Certifying the spin gap of a 10-site piece of the triangular lattice in the Hubbard model

The sites, with one orbital each, lie on a triangular grid:

   1       2
 3   4   5   6
   7   8
     9  10

The 16 nearest-neighbour bonds are 3–4–5–6, 7–8–9–10, 1–3, 1–4, 2–5, 2–6, 3–7, 4–7, 4–8, 5–8, 7–9 and 8–10. The Hamiltonian is H = −t Σ hᵢⱼ + U Σ nᵢ↑nᵢ↓, where hᵢⱼ = Σσ (c†ᵢσ cⱼσ + h.c.) hops along a bond. Here t = 1 and U = 1, so energies are in units of t.

For eight electrons in this finite lattice model, E(S) is the lowest energy with total spin S. Which spin lies lowest, and by how much?

Bounds are rounded outwards (lower ones down, upper ones up). Gaps and ratios come from the rounded numbers.

The one-electron levels are −3.666, −1.958, −1.732, 0 (twice), 1 (twice), 1.529, 1.732 and 2.095, so eight free electrons leave an open shell, with two in the two orbitals at 0. That level is spanned by |2⟩ + |3⟩ − |4⟩ − |5⟩ + |6⟩ + |7⟩ − |8⟩ + |9⟩ and |1⟩ − |7⟩ + |10⟩. The table has the first four of the five possible spins.

S | multiplets | free electrons | E(S) ≤ (Lanczos vector)
0 | 13,860 | −14.71 | −13.3141
1 | 20,790 | −14.71 | −13.3444
2 | 8,250 | −11.98 | −11.0075
3 | 1,155 | −9.02 | −8.4836

The trial states suggest Δ = E(0) − E(1) ≈ 0.0303, but a positive lower bound on Δ needs a lower bound on E(0) above −13.3444. We minimize ⟨H⟩ over moments for which ⟨A†B⟩ is a positive semidefinite matrix, and verify the dual solution in interval arithmetic. The sector enters as ⟨A†Z⟩ = 0 for Z = Σnᵢ − 8 and the total Sᶻ − S and S⁺, which annihilate a multiplet's top state. Moments are averaged over the four permutations of the sites that preserve H. Rung 0 draws A and B from 1, cᵢσ, nᵢ, nᵢ↑nᵢ↓, cᵢ↑cᵢ↓ and the spins Sᵢ, and each later rung adds a family, all together with adjoints, spin-rotated images and i ↔ j.

rung | added | moments | seconds | E(0) ≥ | E(1) ≥ | Δ ≥ | Δ ≤
0 | – | 162 and 292 | 0.1 | −14.7125 | −14.7125 | −1.3681 | 1.3984
1 | nᵢ↓cᵢ↑ on the 10 sites | 224 and 416 | 0.1 | −13.6958 | −13.4270 | −0.3514 | 0.1129
2 | Sᶻᵢcⱼ↑ + S⁻ᵢcⱼ↓ on the 16 bonds | 605 and 1236 | 1.3 | −13.4571 | −13.3799 | −0.1127 | 0.0658
3 | Sᶻᵢcₖ↑ + S⁻ᵢcₖ↓ on the 16 pairs i, k two bonds apart | 1242 and 2695 | 11 | −13.4151 | −13.3697 | −0.0707 | 0.0556
4 | c†ᵢσ cⱼσ′ and cᵢσ cⱼσ′ on the 16 bonds | 1576 and 3578 | 22 | −13.4005 | −13.3647 | −0.0561 | 0.0506

No rung proves Δ > 0: the last leaves 0.0864 between the bounds on E(0), which is 2.9 times the expected gap. The differences of each rung's two lower bounds, −0.2688, −0.0772, −0.0454 and −0.0358 from rung 1 on, are only estimates, and rungs 1, 2, 3 and 4 have the sign opposite to the trial states'.

Fixing Sᶻ = 0 alone could never prove this order, since the triplet has such a component too. At rung 2 the bound with no condition on the spin is −13.4594, against −13.4571 for S = 0.

Some uncertified moments at rung 4, beside the symmetry-averaged trial states', are:

moment | S = 0, optimum | S = 0, trial | S = 1, optimum | S = 1, trial
⟨Sᶻ₁⟩ | 0.000 | 0.000 | 0.183 | 0.183
⟨Sᶻ₂⟩ | 0.000 | 0.000 | 0.061 | 0.061
⟨Sᶻ₃⟩ | 0.000 | 0.000 | 0.057 | 0.055
⟨Sᶻ₄⟩ | 0.000 | 0.000 | 0.062 | 0.062
⟨Sᶻ₅⟩ | 0.000 | 0.000 | 0.069 | 0.069
⟨Sᶻ₇⟩ | 0.000 | 0.000 | 0.205 | 0.207
⟨h₁₃⟩ | 1.168 | 1.209 | 1.196 | 1.202
⟨h₁₄⟩ | 0.893 | 0.861 | 0.880 | 0.881
⟨h₂₅⟩ | 1.001 | 0.992 | 0.983 | 0.981
⟨h₂₆⟩ | 1.446 | 1.455 | 1.468 | 1.471
⟨h₃₄⟩ | 0.897 | 0.877 | 0.896 | 0.900
⟨h₃₇⟩ | 0.845 | 0.821 | 0.841 | 0.839
⟨h₄₅⟩ | 0.769 | 0.770 | 0.784 | 0.784
⟨h₄₇⟩ | 0.644 | 0.688 | 0.622 | 0.621
electrons per orbital at −1.732 | 1.983 | 1.983 | 1.982 | 1.987
electrons per orbital at 0.000 | 0.995 | 0.996 | 0.998 | 0.998
electrons per orbital at 1.000 | 0.013 | 0.012 | 0.013 | 0.010
electrons per orbital at 1.529 | 0.008 | 0.008 | 0.006 | 0.005

For other values of U the first rungs give these lower bounds on Δ.

U | E(1) ≤ | E(0) ≤ | difference | rung 1 | rung 2
−8 | −32.253 | −36.747 | −4.494 | −5.729 | −5.588
−2 | −18.097 | −18.790 | −0.693 | −1.301 | −1.123
2 | −12.190 | −12.169 | 0.021 | −0.668 | −0.234
4 | −10.461 | −10.496 | −0.035 | −1.133 | −0.448
8 | −8.571 | −8.659 | −0.088 | −1.503 | −0.664
16 | −7.151 | −7.230 | −0.079 | −1.625 | −0.748